The 3sσ level of BLi⁷⁺ at R = 1.5 bohr

An electron in ℝ³ has H = −½Δ − 5/r_A − 3/r_B in atomic units, with A and B fixed 1.5 apart. In ξ = (r_A+r_B)/1.5 and η = (r_B−r_A)/1.5, 3sσ has axial angular momentum m = 0, 2 nodes in ξ and no node in η. We enclose the 3sσ eigenvalue E.

Bounds are rounded outwards (lower ones down, upper ones up). Gaps and percentages come from the printed numbers, unless stated otherwise.

At R = 0 the level is the 3s state of charge 8, at −32/9. At large R, 3sσ becomes A's n = 3 parabolic state with n₁ = 2, n₂ = 0, at −25/18.

With E = −(8/9)p², 2r_Ar_B(H−E) splits into
X = −∂(ξ²−1)∂ + p²(ξ²−1) − 12ξ on ξ > 1 and Y = −∂(1−η²)∂ + p²(1−η²) − 3η on |η| < 1.
Let α be X's third eigenvalue, and β Y's lowest. Both grow with p, and they cancel at the p of 3sσ. So any p and λ with α ≥ λ ≥ −β prove E ≥ −(8/9)p², and the reverse inequalities prove the reverse.

For a lower bound take p = 1.63 and λ = −0.1, and put ν = 12/2p = 600/163 and x = 3.26(ξ−1). Expand in Laguerre functions, f = e^(−x/2) Σ cₖLₖ(x). X is the diagonal 6.52(k+1/2) − ν(ν−1) − 12, plus D†D with D = x d/dx + x/2 − 437/163. D†D is a sum of squares that link neighbouring k. Dropping the squares that reach k ≥ 4 can only lower X + 0.1. It leaves a diagonal tail ≥ 7.57 and this form, exact in the proof and rounded here:
−18.51c₀² − 11.99c₁² − 5.469c₂² + 1.051c₃² + (2.681c₀ + c₁)² + (1.681c₁ + 2c₂)² + (0.6810c₂ + 3c₃)².
Gaussian elimination, here and below on the exact form, gives the pivots −11.3 (c₀), −7.53 (c₁), 0.497 (c₂), 1.65 (c₃). Each negative one counts an eigenvalue under λ, and with 2 negative pivots, α ≥ −0.1.

On series Σ (2l+1)uₗPₗ(η) of Legendre polynomials, Y − 0.1 has the form Σ [(2l+1)(l²+l−3.1)uₗ² + 3(l+1)(uₗ−uₗ₊₁)² + 2.6569(l+1)(l+2)(uₗ−uₗ₊₂)²/(2l+3)]. Dropping the squares that reach l ≥ 4 leaves a tail ≥ 16.9 and this symmetric 4×4 band matrix:
l | diagonal | to l+1 | to l+2 | pivot
0 | 1.671 | −3 | −1.771 | 1.67
1 | 8.888 | −6 | −3.188 | 3.50
2 | 31.27 | −9 | – | 5.34
3 | 74.49 | – | – | 15.2
With no negative pivot, β ≥ 0.1 and E ≥ −(8/9)(1.63)² ≥ −2.362.

For an upper bound keep every square, but set the coefficients with k ≥ 4 or l ≥ 4 to zero, which can only raise α and β. At p = 1.62, λ = −0.2 and ν = 100/27, X + 0.2 gives
−18.57c₀² − 12.09c₁² − 5.614c₂² + 0.8663c₃² + (2.704c₀ + c₁)² + (1.704c₁ + 2c₂)² + (0.7037c₂ + 3c₃)² + (−0.2963c₃)²,
with pivots −11.3 (c₀), −7.54 (c₁), 0.421 (c₂), −0.635 (c₃), so α < −0.2. Y − 0.2 gives Σ [(2l+1)(l²+l−3.2)uₗ² + 3(l+1)(uₗ−uₗ₊₁)² + 2.6244(l+1)(l+2)(uₗ−uₗ₊₂)²/(2l+3)], which is about −3.5 at (u₀, u₁, u₂, u₃) = (20, 9, 3, 1). So β < 0.2 and E < −2.332.

Keeping N Laguerre and L Legendre terms, and tuning p, gives these bounds on E. The spreads are the distances between the two bounds on α, and on β, at the true p.
N | L | α spread | β spread | lower | upper | gap/(−E) | time
0 | 0 | – | – | −3.77 | none | – | 6 ms
4 | 2 | 0.003 | 2 | −2.65 | −2.28 | 16% | 8 ms
4 | 4 | 0.003 | 0.07 | −2.3501 | −2.3402 | 0.42% | 7 ms
4 | 6 | 0.003 | 0.0001 | −2.34115 | −2.34067 | 0.021% | 7 ms
5 | 6 | 0.0001 | 0.0001 | −2.341006 | −2.340966 | 0.0017% | 7 ms
6 | 8 | 1×10⁻⁵ | 5×10⁻⁸ | −2.3409804 | −2.3409786 | 7.7×10⁻⁵% | 7 ms
8 | 8 | 2×10⁻⁷ | 5×10⁻⁸ | −2.340979636 | −2.340979606 | 1.3×10⁻⁶% | 8 ms
The first row, with no squares, solves 10p + 6/p − 36/p² = 15. With long cuts but one whole group of squares omitted, the bound is −3.09 without D†D (32% too low), −2.56 without 3(1−η) (9.4% too low) and −2.55 without p²(1−η²) (8.9% too low).

Uncertified, the eigenfunctions of X and Y for 3sσ have ⟨ξ⟩ = 2.292, ⟨ξ²⟩ = 6.846, ⟨η⟩ = 0.685 and ⟨η²⟩ = 0.564. So ⟨1/r_A⟩ = (4/3)(2.292 + 0.685)/(6.846 − 0.564) = 0.632, ⟨1/r_B⟩ = (4/3)(2.292 − 0.685)/(6.846 − 0.564) = 0.341. Their unrounded values give ⟨−½Δ⟩ = 1.84 and, by the virial theorem, dE/dR = 0.33.

Changing the number of ξ nodes from 2, cuts that reach a gap of 0.01% before rounding give:
level | ξ, η nodes | p | N | L | E
1sσ | 0, 0 | 4.0 | 2 | 8 | [−14.509, −14.507]
2sσ | 1, 0 | 2.3 | 4 | 7 | [−4.5561, −4.5560]
3sσ | 2, 0 | 1.6 | 5 | 6 | [−2.3411, −2.3409]
4sσ | 3, 0 | 1.3 | 6 | 5 | [−1.4394, −1.4392]
5sσ | 4, 0 | 1.0 | 9 | 5 | [−0.97675, −0.97673]
Written as −64/(2(n−δ)²), their midpoints have the quantum defects δ ≈ −0.485, −0.650, −0.697, −0.715 and −0.724.